A donor in a prolate valley

The masses along x, y and z are 1, 1 and 20. In effective atomic units H = ½p_x² + ½p_y² + 0.025p_z² − 1/r. Enclose E, the lowest level with L_z = m = 0 and odd parity under z → −z, in the 3D continuum.

Bounds are rounded outwards (lower ones down, upper ones up). Gaps and percentages come from the printed numbers.

Lowering every inverse mass to 0.05 leaves a Coulomb level with n = 2, so E ≥ −1/(2·0.05·2²) ≥ −2.5000. The kinetic energy contains 0.025(p_x² + p_y² + p_z²) and 0.475(p_x² + p_y²). Each can take part of the charge, as a Coulomb problem in 3 and 2 dimensions with n ≥ 2 and 1/2. Shares in the ratio 0.2 : 0.2375 give E ≥ −1/0.875 ≥ −1.1429. From above, the trial function r e^(−λr) with nℓ = 2p has ⟨H⟩ = 0.215λ² − 0.5λ, and λ = 1.2 gives E ≤ −0.2904.

To prove E ≥ ε, show that H − ε has no negative eigenvalue. For a share t of the kinetic energy, write H − ε = [t(p² + λ²)/2 − 1/r] + W. The bracket is diagonal in the Sturmians, which are Coulomb functions with the common exponent λ and ⟨1/r⟩ = 1. Its entries are tλn − 1, with n = radial nodes + ℓ + 1, so only the first few are negative. W is a sum of squares ‖Xψ‖². Projecting each Xψ on a few Sturmians can only lower it, and leaves a finite matrix (Bazley–Fox).

Take t = 0.05, λ = 5.5 and ε = −0.7563, so that W = 0.475(p_x² + p_y²) + 0.00005. Drop the last term, which is positive. Let c₁ to c₁₂ be ψ's coefficients on (nℓ) = 2p, 3p, 4p, 4f, 5p, 5f, 6p, 6f, 6h, 7p, 7f, 7h. The bracket is nonnegative on all others, and on these it gives
  −0.45c₁² − 0.175c₂² + 0.1c₃² + 0.1c₄² + 0.375c₅² + 0.375c₆² + 0.65c₇² + 0.65c₈² + 0.65c₉² + 0.925c₁₀² + 0.925c₁₁² + 0.925c₁₂².
Projected on n ≤ 6, the term in p_x² + p_y² adds
  2.073(c₁ + (12/25)c₂ − (2√10/125)c₃ + 0.9107c₄ − (√5/25)c₅ + (9√5/50)c₆ − (3√35/125)c₇ + (9√10/125)c₈ − (√14/50)c₁₀ + (3√3/50)c₁₁)²
  + 2.508(c₂ + (7√10/40)c₃ − (√10/40)c₄ − (√5/12)c₅ + (3√5/8)c₆ − (√35/20)c₇ + (3√10/20)c₈ − (√14/24)c₁₀ + (√3/8)c₁₁)²
  + 2.743(c₃ − (1/7)c₄ + (√2/3)c₅ − (√2/14)c₆ − (√14/7)c₇ + (6/7)c₈ − (√35/21)c₁₀ + (√30/14)c₁₁)²
  + 3.257(c₄ + (5√2/24)c₆ − (1/6)c₈ + (√35/6)c₉ − (√30/72)c₁₁ + (√105/36)c₁₂)²
  + 2.438(c₅ − (3/14)c₆ − (√70/14)c₁₀ + (3√15/14)c₁₁)²
  + 3.110(c₆ − (√15/15)c₁₁ + (√210/15)c₁₂)².
The sum has the diagonal 1.62, 2.81, 3.62, 5.15, 3.53, 6.01, 1.69, 3.43, 3.82, 2.09, 3.39, 4.09. Eliminating c₁₂ down to c₁ gives the pivots 4.09, 3.22, 1.28, 3.61, 2.83, 0.848, 2.97, 1.19, 2.26, 0.653, 0.556, 0.013. With no negative pivots, E ≥ −0.7563.

Now every square is projected on n ≤ N + 1 and ℓ ≤ max ℓ + 1. The upper bound is Rayleigh–Ritz's on n ≤ N, with its own λ, and both are checked in interval arithmetic.
N | max ℓ | functions | λ | t | lower | upper | gap/binding | seconds, given λ
2 | 1 | 1 | 7 | 0.048 | −1.22 | −0.29 | 1.8 | 0.07
3 | 2 | 2 | 6.5 | 0.049 | −1.19 | −0.29 | 1.8 | 0.07
4 | 3 | 4 | 5.5 | 0.049 | −0.76 | −0.41 | 0.68 | 0.08
6 | 5 | 9 | 5.5 | 0.04 | −0.62 | −0.467 | 0.30 | 0.08
8 | 7 | 16 | 4 | 0.049 | −0.550 | −0.493 | 0.11 | 0.08
11 | 10 | 30 | 4 | 0.049 | −0.5217 | −0.5054 | 0.032 | 0.09
15 | 11 | 54 | 5 | 0.041 | −0.5149 | −0.5104 | 0.0088 | 0.09
21 | 13 | 98 | 5 | 0.041 | −0.51329 | −0.51192 | 0.0027 | 0.1
29 | 16 | 168 | 4 | 0.049 | −0.51286 | −0.51239 | 9.2e-4 | 0.2
41 | 20 | 310 | 5 | 0.041 | −0.512669 | −0.512615 | 1.1e-4 | 0.4
57 | 25 | 572 | 5 | 0.041 | −0.5126464 | −0.5126440 | 4.7e-6 | 1
The binding energy obeys 0.5126440 ≤ −E ≤ 0.5126464, and relative gaps use its lower end. The earlier lower bounds fall short of the best upper one by 388% (heaviest mass), 123% (split charge) and 48% (the worked projection).

At N = 41 and ε = −0.512669, W = 0.4795(p_x² + p_y²) + 0.0045p_z² + 0.000169. Without the term in p_x² + p_y², the bound is −2.8; without p_z², the bound is −0.549.

Keeping only the lowest angular momenta, at N = 41 and the same λ, with t searched afresh:
max ℓ | its weight in ψ at N = 57 (uncertified) | lower | upper
1 | 0.6118 | −2.2 | −0.29
3 | 0.2635 | −0.76 | −0.413
5 | 0.0863 | −0.577 | −0.472
7 | 0.0266 | −0.532 | −0.497
9 | 0.0081 | −0.5186 | −0.5069

The best Ritz function's moments (uncertified), with the first trial's in brackets, are ⟨1/r⟩ ≈ 1.03 (0.600), ⟨x² + y²⟩ ≈ 1.89 (2.08), ⟨z²⟩ ≈ 0.355 (3.13), ⟨p_x² + p_y²⟩ ≈ 0.668 (0.576) and ⟨p_z²⟩ ≈ 7.14 (0.864).

Varying the mass along z:
mass along z | binding at least | at most
6 | 0.31849 | 0.31853
14 | 0.45060 | 0.45061
20 | 0.51264 | 0.51265
28 | 0.57392 | 0.57398

The sector's lowest level of H + gp_z² is concave in g, and its slope is the mean ⟨p_z²⟩. So the chords between lower bounds at ±g and E ≤ −0.5126440 enclose that mean.
g | lower at g | lower at −g | mean ≥ | ≤
0.007 | −0.4693492 | −0.5724815 | 6.1 | 8.6
0.0008 | −0.5070369 | −0.5184632 | 7.00 | 7.28
0.00008 | −0.5120764 | −0.5132186 | 7.095 | 7.183